Bounds on ground-state correlations in the Hubbard model with exchange on a chain with hexagons and four sites per cell at n = 1

Spin-½ electrons move on an infinite one-dimensional lattice with sites A, B, C and D in each cell. Each cell's bonds, with the far end's cell offset in brackets, are of three types:
  α: A–D, B–C
  β: C–D, A–B(1)
  γ: B–C(1), D–A(1)
Each site has three bonds.

  H = Σ_bonds [−t T_ij + J S_i·S_j] + Σ_sites (U/2) q_i²,

with T_ij = Σ_σ (c†_iσ c_jσ + h.c.), q_i = n_i − 1 and S_i the spin at i. Here t = 1, J = 0.5 and U = 8. There is n = 1 electron per site, and e is the ground-state energy per site. What can be proved about ⟨q(A0)²⟩ and ⟨T(C0,D0)⟩ and about other local means, in any ground state averaged over the translations and point symmetries of H? Sites are named by position, so B1 is site B of cell 1.

Bounds and proved ranges are rounded outwards (lower ends down, upper ends up). Percentages and ratios come from the printed numbers.

Averaging also over spin rotations and the particle–hole symmetry changes none of the means bounded here. The state's expectation values (moments) have the given density, and obey four more kinds of constraint. Minimizing and maximizing a mean over all symmetric moments that do so is a semidefinite program, whose dual certifies the range.

Positivity: ⟨O†O⟩ ≥ 0 for every O on one bond, and for all linear combinations of the following. Operators are taken from windows: those of radius 0 to 3, counted in bonds, around the sites A0 C0 D0 hold 3, 8, 15 and 21 sites. The largest supplies c_i; b_i. That of radius 1 supplies S_i; {n_i, n_i²}; c_i c_i; c†_i c_j; c_i c_j; q_i c_j; S_i c_j; c†_i c_j c_j; S_i S_j. Here a pair i, j is a bond; b_iσ = (2n_i,−σ − 1)c_iσ. Adjoints and all spin components are included. These involve 645 moments and give e ≥ −0.782.

Energy: a ground state lies below every trial state. Uncorrelated sites, filled at random so as to minimize just the on-site terms, have energy 0. A Hartree–Fock state (local spins up to 0.46, hardly any net spin) gives e ≤ −0.535. Matrix-product states of bond dimension 16, 40 and 100 give e ≤ −0.614, −0.663 and −0.677. So the moments' energy is held below −0.677.

Stationarity: ⟨[H, O]⟩ = 0 for every number-conserving O. A search among O of low degree gave seven independent equations with no new moments.

Stability: the state is a ground state of H − μN for some chemical potential μ, so ⟨O†[H − μN, O]⟩ ≥ 0. This is imposed for linear combinations of one-site operators from the window of radius 1. Particle–hole symmetry allows μ = 0, so they may add or remove particles. For Hermitian O it is the sum rule ⟨[O, [H, O]]⟩ ≥ 0:
  O = q(A1) gives ⟨T(A1,D1)⟩ + ⟨T(A1,B2)⟩ + ⟨T(D0,A1)⟩ ≥ 0;
  O = Sᶻ(A1) gives 0.25⟨T(A1,D1)⟩ − (1/3)⟨S(A1)·S(D1)⟩ + 0.25⟨T(A1,B2)⟩ − (1/3)⟨S(A1)·S(B2)⟩ + 0.25⟨T(D0,A1)⟩ − (1/3)⟨S(D0)·S(A1)⟩ ≥ 0.

The table has the proved ranges as constraints are added, and then as some are weakened again.
constraints | ⟨q(A0)²⟩ | ⟨T(C0,D0)⟩ | seconds
single bonds and energy | 0.000 to 0.615 | −1.277 to 2.000 | <0.1
positivity and energy | 0.027 to 0.193 | 0.094 to 1.084 | 2
+ stationarity | 0.057 to 0.159 | 0.218 to 0.884 | 2
+ stability | 0.057 to 0.159 | 0.218 to 0.884 | 2
all four, with the mean-field ceiling −0.535 | 0.041 to 0.217 | 0.004 to 0.999 | 2
no energy ceiling | 0.010 to 0.252 | −0.150 to 1.044 | 2
no energy ceiling and no stability | 0.000 to 1.000 | −1.179 to 1.179 | 1
For ⟨q(A0)²⟩, stationarity narrows the range by 39%. With no ceiling it is 2.4 times as wide, and there stability cuts 76% of the range. For ⟨T(C0,D0)⟩, stationarity narrows the range by 33%. With no ceiling it is 1.8 times as wide, and there stability cuts 49% of the range.

With all constraints, and P_ij = c†_i↑ c†_i↓ c_j↓ c_j↑ + h.c., the proved ranges are these, beside uncertified values.
mean | bonds apart | proved range | best trial state | mean field
⟨q(A0)²⟩ | 0 | 0.057 to 0.159 | 0.085 | 0.079
⟨T(C0,D0)⟩ | 1 | 0.218 to 0.884 | 0.519 | 0.452
⟨T(A0,D0)⟩ | 1 | 0.215 to 0.890 | 0.564 | 0.453
⟨T(D0,A1)⟩ | 1 | 0.241 to 0.877 | 0.470 | 0.452
⟨S(A0)·S(D0)⟩ | 1 | −0.619 to 0.006 | −0.360 | −0.230
⟨S(C0)·S(D0)⟩ | 1 | −0.616 to 0.004 | −0.324 | −0.230
⟨S(D0)·S(A1)⟩ | 1 | −0.615 to −0.006 | −0.278 | −0.230
⟨S(C0)·S(A1)⟩ | 2 | −0.329 to 0.250 | 0.124 | 0.211
⟨S(A0)·S(A1)⟩ | 2 | −0.311 to 0.250 | 0.144 | 0.211
⟨q(D0) q(A1)⟩ | 1 | −0.076 to 0.020 | −0.023 | −0.026
⟨q(C0) q(D0)⟩ | 1 | −0.077 to 0.022 | −0.026 | −0.026
⟨q(A0) q(D0)⟩ | 1 | −0.077 to 0.023 | −0.029 | −0.026
⟨q(A0) q(C0)⟩ | 2 | −0.051 to 0.050 | −0.001 | −0.0002
⟨q(A0) q(A1)⟩ | 2 | −0.065 to 0.064 | −0.001 | −0.0003
⟨P(C0,D0)⟩ | 1 | −0.014 to 0.070 | 0.026 | 0.026
⟨P(D0,A1)⟩ | 1 | −0.013 to 0.069 | 0.023 | 0.026

The sign of the spin correlation is antiferromagnetic for ⟨S(D0)·S(A1)⟩, and left open for ⟨S(A0)·S(D0)⟩, ⟨S(C0)·S(D0)⟩, ⟨S(C0)·S(A1)⟩ and ⟨S(A0)·S(A1)⟩. The ranges exclude none of the mean-field values. The energy itself is known to 16% of the 0.677 gained over the uncorrelated sites: −0.782 ≤ e ≤ −0.677.